Ca¹⁸⁺, lowest ¹Pᵉ state: a moment bootstrap for the energy, and which identities to add

Electrons 1 and 2 move around a fixed nucleus of charge 20. Their distances from it are a and b, and from each other u, and ∇ acts on the coordinates of both. E is the lowest level with orbital angular momentum 1 and even parity whose spatial wave function is symmetric in 1 and 2. In units of 1/20 bohr and 400 hartree
  H = −∇²/2 + V, with V = −1/a − 1/b + 1/(20u).
A large variational calculation gives E ≈ −0.176548 (computed), and the continuum for this symmetry starts at −0.125 (the symmetry rules out s orbitals). The task is to prove a lower bound without a basis set.

Use Hylleraas's coordinates s = a + b, t = a − b and u. Let p = ab, and let c = (a² + b² − u²)/(2ab) be the cosine of the angle at the nucleus. So V = 1/(20u) − s/p, and the configurations are |t| ≤ u ≤ s. The Cartesian coordinates x₁, y₁, x₂, y₂ are measured from the nucleus. The lowest state with angular momentum 0 about the z axis is unique and has no nodes beyond those that its symmetry forces, so it is χ times a function of s, t and u that is even in t, where χ = (x₁y₂ − y₁x₂)st. As ∇²χ = 0, ∇²(χf) = χΔf, where Δf = ∇²f + 2∇χ·∇f/χ. Then
  |∇s|² = 2, |∇t|² = 2, |∇u|² = 2, ∇s·∇t = 0, ∇s·∇u = s(1 − c)/u, ∇t·∇u = t(1 + c)/u, Δs = 4/s + 4s/p, Δt = 4/t − 4t/p, Δu = 12/u.

Let ψ be the lowest state, ⟨X⟩ the mean of X with weight |ψ|², and g = ∇ ln(ψ/χ). For any function f, ⟨f(H − E)⟩ = 0, which after integrating by parts reads
  ⟨f|g|²/2 + f(V − E) − Δf/4⟩ = 0.
For any vector field Y, integrating by parts gives
  ⟨Y·g + div Y/2⟩ = 0,
where div includes the weight |χ|², so that div(h∇v) = ∇h·∇v + hΔv. Here Y and ∇f must stay bounded near the charges, have no jumps, and grow at most like a power, so that no boundary term is left. The bootstrap keeps a few of these identities, forgets that they come from a wave function, and allows any probability distribution of the configuration and of g that satisfies them. The bound is the lowest energy of any allowed distribution. An identity that this distribution already satisfies can't improve it alone. One that it violates may not either, if other distributions tie with it. To prove a bound, add the identities with multipliers, so that f and Y become sums, and κ multiplies the virial theorem, ⟨|g|²/2 − V′/2⟩ = 0, where V′ is the derivative of V with respect to a dilation, which multiplies each term by its degree in length. Completing the square in g gives
  ⟨f(V − E) − κV′/2 − Δf/4 + div Y/2 − |Y|²/(2(f + κ))⟩ ≤ 0, provided that f ≥ 0 and f + κ ≥ 0.
So if the function in these brackets is nowhere negative with E₀ in place of E, then (E − E₀)⟨f⟩ ≥ 0, and E ≥ E₀. “Proved” means that this was verified rigorously for all configurations by Bernstein subdivision. Proved bounds are rounded down, and the gaps and their percentages come from the bounds and E as printed. Limits are for ε → 0⁺, and a vanishing probability can still add to a mean that is large there. The distributions are rounded, so they meet even the kept identities only to within about 3% of their terms.

Each round scans a list of 25 simple identities for single additions, taking each f with its matching Y. It also looks for groups, by adding all the identities up to some degree and, if they gain, dropping the least useful in turn. It sets aside additions that gain too little, are numerically doubtful, or would bring more than 8 new identities or 20 in all. Of the rest it keeps the one with the largest estimate of ln(old gap/new gap)/(n + 1), even if another has a better bound. Here n is the number of identities added, and the gap is to the computed E. Any other additions shown are picked afterwards, and only if their bounds are worse and don't nearly tie. The tests on the distributions also come afterwards, and play no part in the choice.

Start with (1) and (2):
  (1) f = 1: ⟨|g|²⟩/2 + ⟨1/u⟩/20 − ⟨s/p⟩ − E = 0.
  (2) Y = ∇s: ⟨∇s·g⟩ + 2⟨1/s⟩ + 2⟨s/p⟩ = 0.
With f = 1 and Y = 0.5∇s, E ≥ −0.25 is proved, which leaves a gap of 0.073 to the computed E.
The allowed distribution with the lowest energy is about this one (computed), which no wave function has:
  probability 1 at s = 1/ε, t = 0, u = 1/ε (both far away, in line on opposite sides of the nucleus), with g = −0.5∇s
  probability 0.25ε at s = 10 + ε, t = 10, u = 10 (electron 2 at the nucleus, in line on the same side of the nucleus), with g = −0.5∇s

Round 1. Some of the candidate identities, tested on this distribution with E = −0.25:
  (3) Y = t∇t: ⟨t∇t·g⟩ + 3 − 2⟨t²/p⟩ = 0.
    Here the left side is 0 + 3.0 − 10.0 ≈ −7.0.
  (4) f = s: ⟨s|g|²⟩/2 − ⟨1/s⟩ + ⟨s/u⟩/20 − ⟨s/p⟩ − ⟨s²/p⟩ − E⟨s⟩ = 0.
    Here the left side tends to +∞.
  (5) f = u: ⟨u|g|²⟩/2 − 3⟨1/u⟩ + 1/20 − ⟨su/p⟩ − E⟨u⟩ = 0.
    Here the left side tends to +∞.
  (6) Y = u∇s: ⟨u∇s·g⟩ + ⟨s(1 − c)/u⟩/2 + 2⟨u/s⟩ + 2⟨su/p⟩ = 0.
    Here the left side tends to −∞.
  (7) Y = s∇s: ⟨s∇s·g⟩ + 3 + 2⟨s²/p⟩ = 0.
    Here the left side tends to −∞.
  (8) The virial theorem, from ⟨[H, G]⟩ = 0 for the generator G of dilations: ⟨|g|²⟩/2 + ⟨1/u⟩/40 − ⟨s/p⟩/2 = 0.
    Here the left side is 0.250 + 0 − 0.250 ≈ 0.000.
Adding identities to those kept so far would give (computed):
  (5) and (6): no gain (meaning under about 1% of what is left to gain)
  (3), (4) and (7): E ≥ −0.179
  (8): no gain
Keep (3), (4) and (7). Leaving one of them out would give, for example (computed):
  (3) and (4) alone: no gain
  (4) and (7) alone: no gain
With f = 1 + 0.726s and Y = (0.88 + 0.3s)∇s − 0.0664t∇t, E ≥ −0.1792 is proved, which leaves a gap of 0.0027.
The allowed distribution with the lowest energy is about this one (computed), which no wave function has:
  probability 1 at s = 16, t = 9.3, u = 16 (in line on opposite sides of the nucleus), with g = −0.45∇s + 0.049∇t
  probability 0.93ε² at s = 1/ε² + 1/ε, t = 1/ε², u = 1/ε² (both far away, in line on the same side of the nucleus), with g = −0.413∇s + 0.091∇t
  probability 0.0037ε² at s = ε + ε², t = ε, u = ε (both at the nucleus, in line on the same side of the nucleus), with g = −0.88∇s

Round 2. Some of the candidate identities, tested on this distribution with E = −0.1792:
  (5) as above.
    Here the left side is 3.44 − 0.19 + 0.05 − 6.04 + 3.03 ≈ 0.29.
  (9) Y = u∇u: ⟨u∇u·g⟩ + 7 = 0.
    Here the left side is −14.2 + 7.0 ≈ −7.2.
  (8) as above.
    Here the left side is 0.205 + 0.002 − 0.192 ≈ 0.015.
  (10) Y = ∇u: ⟨∇u·g⟩ + 6⟨1/u⟩ = 0.
    Here the left side is −0.900 + 0.375 ≈ −0.525.
  (11) Y = s∇u: ⟨s∇u·g⟩ + ⟨s(13 − c)/u⟩/2 = 0.
    Here the left side is −14.2 + 7.0 ≈ −7.2.
Adding identities to those kept so far would give (computed):
  (10): E ≥ −0.17859
  (11): E ≥ −0.17853
  (5), (8) and (9): E ≥ −0.17754
Keep (5), (8) and (9). Leaving one of them out would give, for example (computed):
  (5) and (9) alone: E ≥ −0.17826
  (5) and (8) alone: E ≥ −0.17801
With f = 1 + 1.67s + 0.04u, Y = (2.34 + 0.7s)∇s − 0.167t∇t − 0.003u∇u and κ = 4, E ≥ −0.17757 is proved, which leaves a gap of 0.0010.
One more round was tried, but did not end in a better proved bound.

With 8 identities, the gap is 1.4% of the first one, and 2.0% of the binding energy.